The one-dimensional exponential model of H₄

Four electrons on a continuous line repel by w(r) = exp(−r/3), in atomic units. Fixed nuclei of charges 1, 1, 1 and 1 at x = −3, −1, 1 and 3 attract each with v(x) = −exp(−|x + 3|/3) − exp(−|x + 1|/3) − exp(−|x − 1|/3) − exp(−|x − 3|/3). E is the lowest singlet. Nuclear repulsion is not included.

Bounds, including those on v and orbital energies, are rounded outwards (lower ones down, upper ones up). Gaps come from the printed numbers.

Cutting the line at ±13 with Neumann conditions can only lower E, and v ≥ −0.069 outside. With one, two, three or four electrons out there, their repulsion dropped and the rest bounded as below, the energy is at least −4.488 − 0.069 = −4.557, −3.566 − 2 × 0.069 = −3.704, −2.074 − 3 × 0.069 = −2.281 or −4 × 0.069 = −0.276. So a lower bound for |x| < 13 holds on the whole line, up to −4.557.

At the nuclei, v(1) = −exp(−4/3) − exp(−2/3) − 1 − exp(−2/3) = −2.290 and v(3) = −exp(−2) − exp(−4/3) − exp(−2/3) − 1 = −1.912. Inside the cuts, orbitals 1 to 6 have energies of at least −2.074, −1.768, −1.448, −1.137, −0.807, −0.584. Dropping w gives E ≥ −2 × 2.074 − 2 × 1.768 = −7.684.

A preliminary trial state gives E ≤ −4.98. Bazley's inequality w ≥ P[P(w + c)⁻¹P]⁻¹P − c holds for any projection P and shift c > 0. If P keeps the orbital products with energy under the cutoff −4.98 + 6c, all others stay at or above −4.98, and a finite matrix gives the bound. Projected singly, the pairs in the orbitals (1,1,2,2), even or odd under exchange, would trade means for harmonic means:
pair | number | ⟨w⟩ | 1/⟨1/(w + 0.02)⟩ − 0.02
(1,1) even | 1 | 0.655 | 0.578
(1,2) odd | 3 | 0.539 − 0.123 ≈ 0.416 | 0.357
(1,2) even | 1 | 0.539 + 0.123 ≈ 0.662 | 0.586
(2,2) even | 1 | 0.515 | 0.368
First order is about −7.684 + 0.655 + 3 × 0.416 + 0.662 + 0.515 ≈ −4.604. The cutoff −4.86 keeps 157 singlets and gives −4.995. The best trial state's main configurations in the first eight orbitals have these uncertified weights.
orbitals | energy | in that matrix's lowest state | in the best trial state
(1,1,2,2) | −2 × 2.074 − 2 × 1.768 = −7.684 | 0.5046 | 0.5010
(1,1,2,4) | −2 × 2.074 − 1.768 − 1.137 = −7.053 | 0.2018 | 0.2029
(1,2,2,3) | −2.074 − 2 × 1.768 − 1.448 = −7.058 | 0.1761 | 0.1750
(1,1,3,3) | −2 × 2.074 − 2 × 1.448 = −7.044 | 0.0319 | 0.0325
(1,2,3,4) | −2.074 − 1.768 − 1.448 − 1.137 = −6.427 | 0.0218 | 0.0220
(1,1,2,6) | −2 × 2.074 − 1.768 − 0.584 = −6.500 | 0.0174 | 0.0177
(1,2,2,5) | −2.074 − 2 × 1.768 − 0.807 = −6.417 | 0.0122 | 0.0124
all others | – | 0.0342 | 0.0365

Rayleigh–Ritz with walls at ±13 gives upper bounds, and gaps are relative to w's effect, 2.69.
c | cutoff | Neumann states | lower | upper | gap | time
0.02 | −4.86 | 157 | −4.9941 | −4.9881 | 0.22% | 0.14 s
0.15 | −4.08 | 409 | −4.9917 | −4.9888 | 0.11% | 0.28 s
0.3 | −3.18 | 1010 | −4.9908 | −4.9891 | 0.063% | 0.86 s
So −4.9908 ≤ E ≤ −4.9891. Removing electrons in turn (the least spin is lowest, by Lieb–Mattis) leaves H₄⁺ in [−4.48755, −4.48711], costing 0.50155 to 0.50369, then H₄²⁺ in [−3.56555, −3.56553], costing 0.92156 to 0.92202, then H₄³⁺ in [−2.07392, −2.07391], costing 1.49161 to 1.49164.

Moving the four nuclei gives:
spacings | nuclear repulsion | that plus E
1, 1, 1 | 3w(1) + 2w(2) + w(3) = 3.5443 | [−2.5059, −2.5033]
1.5, 1.5, 1.5 | 3w(1.5) + 2w(3) + w(4.5) = 2.7785 | [−2.7274, −2.7244]
2, 2, 2 | 3w(2) + 2w(4) + w(6) = 2.20278 | [−2.7881, −2.7863]
2.5, 2.5, 2.5 | 3w(2.5) + 2w(5) + w(7.5) = 1.7636 | [−2.7830, −2.7809]
3.5, 3.5, 3.5 | 3w(3.5) + 2w(7) + w(10.5) = 1.1584 | [−2.7205, −2.7194]
So along this path the total has a local minimum between (1.5, 1.5, 1.5) and (2.5, 2.5, 2.5).